Cutting an open sawtooth chain of 4 triangles into fragments: lower bounds in the attractive Hubbard model

The nine sites have one orbital each, and the 12 bonds are 1–2–3–4–5, 1–6, 2–6, 2–7, 3–7, 3–8, 4–8, 4–9 and 5–9. The Hamiltonian is H = −t Σ hᵢⱼ + Σ εᵢnᵢ + U Σ nᵢ↑nᵢ↓, where hᵢⱼ = Σσ (c†ᵢσ cⱼσ + h.c.) hops along a bond. Here t = 1 and U = −6, so energies are in units of t. The site energy εᵢ is 1 on sites 7 and 8, and 0 elsewhere.

We bound E₀, the lowest energy of this finite lattice model with seven electrons, using interacting pieces of at most five sites.

Bounds are rounded outwards (lower ones down, upper ones up). Gaps and percentages come from the printed numbers.

From above, the best determinant found gives −22.324 and a Lanczos vector of spin 1/2 over 10,584 determinants gives E₀ ≤ −23.843, with a hopping energy of −8.92. For a lower bound, put xᵢ = nᵢ − 1 and qᵢ = xᵢ²/2. Since Σxᵢ = −2, the on-site terms equal −6Σqᵢ + x₇ + x₈ + 8, and any multiple μ(Σxᵢ + 2) can be subtracted. If H is cut into pieces, E₀ is at least the sum of their lowest eigenvalues, each taken over all electron numbers N and spins S (Anderson's bound).

Start with the stars (a site and its neighbours). A piece that lies inside a larger one is dropped. Each term is shared equally among those of the three pieces that contain it. Here μ = 0.6, which leaves a constant of 6.8. Like pieces share a row.

piece | how many | N, S | energy ≥
−(h₁₂ + h₁₆ + h₂₆) − 0.5(h₂₃ + h₂₇ + h₃₇) − 6(q₁ + q₆) − 3(q₂ + q₇) − 2q₃ − 0.6(x₁ + x₆) − 0.3x₂ − 0.2x₃ + 0.2x₇ | 2 | 6, 0 | −12.573
−0.5(h₂₃ + h₂₇ + h₃₄ + h₃₇ + h₃₈ + h₄₈) − 3(q₂ + q₄ + q₇ + q₈) − 2q₃ − 0.3(x₂ + x₄) − 0.2x₃ + 0.2(x₇ + x₈) | 1 | 4, 0 | −8.804

So E₀ ≥ 6.8 − 2×12.573 − 8.804 = −27.150. The pieces' ground states disagree: ⟨h₃₇⟩ is 0.44 in {2, 3, 4, 7, 8} but 0.92 in {1, 2, 3, 6, 7} (the symmetry-averaged trial state has 0.63), and ⟨q₂⟩ is 0.404 in {1, 2, 3, 6, 7} but 0.429 in {2, 3, 4, 7, 8} (the trial state has 0.341). Moving a little of a term to the piece where it contributes the higher energy raises the sum.

The next table tunes the shares, then adds a free-electron piece that spans the whole graph (its minimum is −Σ|one-electron levels|), and then lets overlapping pieces trade terms Sᵢ·Sⱼ, xᵢxⱼ and longer hops that cancel in the sum. Each entry has its own tuned μ.

pieces | how many | sites in each | equal | tuned | free piece | trades | gap/hopping energy | seconds
bonds | 12 | 2 | −32.46 | −31.65 | −29.67 | −29.67 | 65% | 0.3
stars | 3 | 5 | −26.24 | −25.53 | −25.53 | −25.50 | 19% | 1.4
connected triples | 16 | 3 | −29.42 | −27.00 | −26.96 | −26.79 | 33% | 1.3
triangles | 4 | 3 | −27.32 | −27.22 | −27.06 | −27.06 | 36% | 0.2
connected sets of four | 20 | 4 | −28.23 | −26.05 | −26.05 | −25.91 | 23% | 3.0

For the stars, the three steps remove 30%, 0% and 1% of the equal shares' gap.

Here is a whole certificate on the stars, with the shares from the column “tuned” rounded. Here μ = 0.3, which leaves a constant of 7.4. Copies are images under the symmetries of H. A piece's slack is its mean in the symmetry-averaged trial state less its bound.

piece | copies | N, S | energy ≥ | slack
−(h₁₂ + h₁₆ + h₂₆) − 0.4h₂₃ − 0.7h₂₇ − 0.2h₃₇ − 6(q₁ + q₆) − 5.4q₂ + 0.2q₃ − 2.7q₇ − 0.3(x₁ + x₂ + x₆) − 0.1x₃ + 0.3x₇ | 2 | 4, 0 | −11.897 | 0.578
−0.6(h₂₃ + h₃₄) − 0.3(h₂₇ + h₄₈) − 0.8(h₃₇ + h₃₈) − 0.6(q₂ + q₄) − 6.4q₃ − 3.3(q₇ + q₈) − 0.1x₃ + 0.4(x₇ + x₈) | 1 | 4, 0 | −9.142 | 0.536

So E₀ ≥ 7.4 − 2×11.897 − 9.142 = −25.536. The slacks of all copies add up to 1.692, which is this certificate's gap up to rounding, and 68% of that lies in the piece on {1, 2, 3, 6, 7} and its image. The best entry in the table of all the cuts gives −25.50 ≤ E₀ ≤ −23.843.